Counting the levels of OB¹²⁺ under −3.125 at R = 1.2

An electron in ℝ³ has H = −½Δ − 8/r_A − 5/r_B in atomic units, with A and B fixed 1.2 apart. How many states, not counting spin, lie below E = −3.125?

Intervals for energies are rounded outwards (lower ends down, upper ends up). The percentage comes from the printed numbers.

The united atom, of charge 13, has n < 26/5 there, or 1 + 4 + 9 + 16 + 25 = 55 states. The classical phase space holds 43.7. None of this is a proof.

With ξ = (r_A+r_B)/1.2, η = (r_B−r_A)/1.2 and axial angular momentum ±m, 2r_Ar_B(H + 3.125) splits into
X = −∂(ξ²−1)∂ + m²/(ξ²−1) + 2.25(ξ²−1) − 15.6ξ and Y = −∂(1−η²)∂ + m²/(1−η²) + 2.25(1−η²) − 3.6η.
Its positive prefactor keeps the number of negative directions, so each pair of eigenvalues with αᵢ + βⱼ < 0 is one level under −3.125, whose united-atom name has l = j+m and n = i+l+1. On Laguerre and Legendre series X and Y are diagonal plus squares. Dropping all squares gives αᵢ ≥ 3(2i+m+1) − m²/4 − 37.44 and βⱼ ≥ l(l+1) − 3.6. Keeping the squares among the first N and L coefficients raises these floors, and setting the other coefficients to zero gives ceilings. That brackets the number of levels at each m:
N | L | m=0 | m=1 | m=2 | m=3 | m=4 | m≥5 | states | time
0 | 0 | 0–31 | 0–19 | 0–13 | 0–7 | 0–3 | 0 | 0–115 | 1 ms
2 | 3 | 6–26 | 5–17 | 4–8 | 2–3 | 0–1 | 0 | 28–84 | 10 ms
3 | 5 | 12–21 | 8–13 | 5–6 | 2 | 1 | 0 | 44–65 | 20 ms
4 | 7 | 13–18 | 9–11 | 5 | 2 | 1 | 0 | 47–56 | 20 ms
5 | 9 | 13–15 | 9 | 5 | 2 | 1 | 0 | 47–49 | 20 ms
6 | 12 | 13 | 9 | 5 | 2 | 1 | 0 | 47 | 30 ms

Here are the eigenvalues, each certified to a unit in its last place, and the last β with which each α has a negative sum. All of them grow with m, so the first empty m ends the list.
m = 0: α = −24.4, −17.1, −11.2, −2.9, 7.6, …; β = −0.4, 3.9, 7.3, 13.2, 21.2, 31.2, …. −24.4 pairs up to 21.2 (1sσ to 5gσ); −17.1 pairs up to 13.2 (2sσ to 5fσ); −11.2 pairs up to 7.3 (3sσ to 5dσ); −2.9 pairs up to −0.4 (4sσ).
m = 1: α = −24.2, −16.1, −8.1, 1.6, …; β = 3.0, 7.5, 13.3, 21.2, 31.2, …. −24.2 pairs up to 21.2 (2pπ to 5gπ); −16.1 pairs up to 13.3 (3pπ to 5fπ); −8.1 pairs up to 7.5 (4pπ, 5dπ).
m = 2: α = −23.7, −14.6, −5.1, …; β = 7.6, 13.5, 21.4, 31.3, …. −23.7 pairs up to 21.4 (3dδ to 5gδ); −14.6 pairs up to 13.5 (4dδ, 5fδ).
m = 3: α = −23.0, −12.8, …; β = 13.8, 21.6, 31.5, …. −23.0 pairs up to 21.6 (4fφ, 5gφ).
m = 4: α = −22.04, −10.98, …; β = 21.92, 31.70, …. −22.04 pairs up to 21.92 (5gγ).
m = 5: α = −21.0, …; β = 32.0, …. No sum is negative.
That makes exactly 13 + 2×(9 + 5 + 2 + 1) = 47 states.

Compared with the united atom, 5sσ, 5pσ, 5pπ, 5dδ and 5fφ have risen above −3.125. The last level in is 5gγ, in [−3.139, −3.138], and the first out is 5fφ, in [−3.016, −3.015]. Phase space was 7.0% too low.

At R = 2.4, X's last terms become 9(ξ²−1) − 31.2ξ, and Y's 9(1−η²) − 7.2η.
m = 0: α = −32.31, −24.73, −13.41, 1.14, …; β = −1.00, 8.80, 11.16, 17.14, 24.86, 34.75, …. −32.31 pairs up to 24.86 (1sσ to 5gσ); −24.73 pairs up to 17.14 (2sσ to 5fσ); −13.41 pairs up to 11.16 (3sσ to 5dσ).
m = 1: α = −30.7, −20.3, −7.0, 8.9, …; β = 5.2, 12.5, 17.3, 25.0, 34.9, …. −30.7 pairs up to 25.0 (2pπ to 5gπ); −20.3 pairs up to 17.3 (3pπ to 5fπ); −7.0 pairs up to 5.2 (4pπ).
m = 2: α = −28.3, −15.8, −0.8, …; β = 11.7, 18.3, 25.6, 35.3, …. −28.3 pairs up to 25.6 (3dδ to 5gδ); −15.8 pairs up to 11.7 (4dδ).
m = 3: α = −25.6, −11.2, …; β = 18.9, 26.5, …. −25.6 pairs up to 18.9 (4fφ).
m = 4: α = −22.5, …; β = 27.5, …. No sum is negative.
That makes exactly 12 + 2×(8 + 4 + 1) = 38 states. From R = 1.2, the list loses 4sσ, 5gγ, 5gφ, 5fδ and 5dπ.

At R = 4.8, X's last terms become 36(ξ²−1) − 62.4ξ, and Y's 36(1−η²) − 14.4η.
m = 0: α = −55.6, −37.8, −15.2, 11.1, …; β = −2.2, 20.1, 23.9, 35.8, 40.3, 50.0, 61.4, …. −55.6 pairs up to 50.0 (1sσ to 6hσ); −37.8 pairs up to 35.8 (2sσ to 5fσ); −15.2 pairs up to −2.2 (3sσ).
m = 1: α = −48.1, −27.6, −3.0, …; β = 10.0, 29.8, 33.0, 42.2, 50.3, …. −48.1 pairs up to 42.2 (2pπ to 5gπ); −27.6 pairs up to 10.0 (3pπ).
m = 2: α = −40.2, −17.3, …; β = 22.3, 38.7, 42.5, …. −40.2 pairs up to 38.7 (3dδ, 4fδ).
m = 3: α = −32.0, …; β = 34.6, …. No sum is negative.
That makes exactly 11 + 2×(5 + 2) = 25 states. From R = 1.2, the list gains 6hσ but loses 13 levels.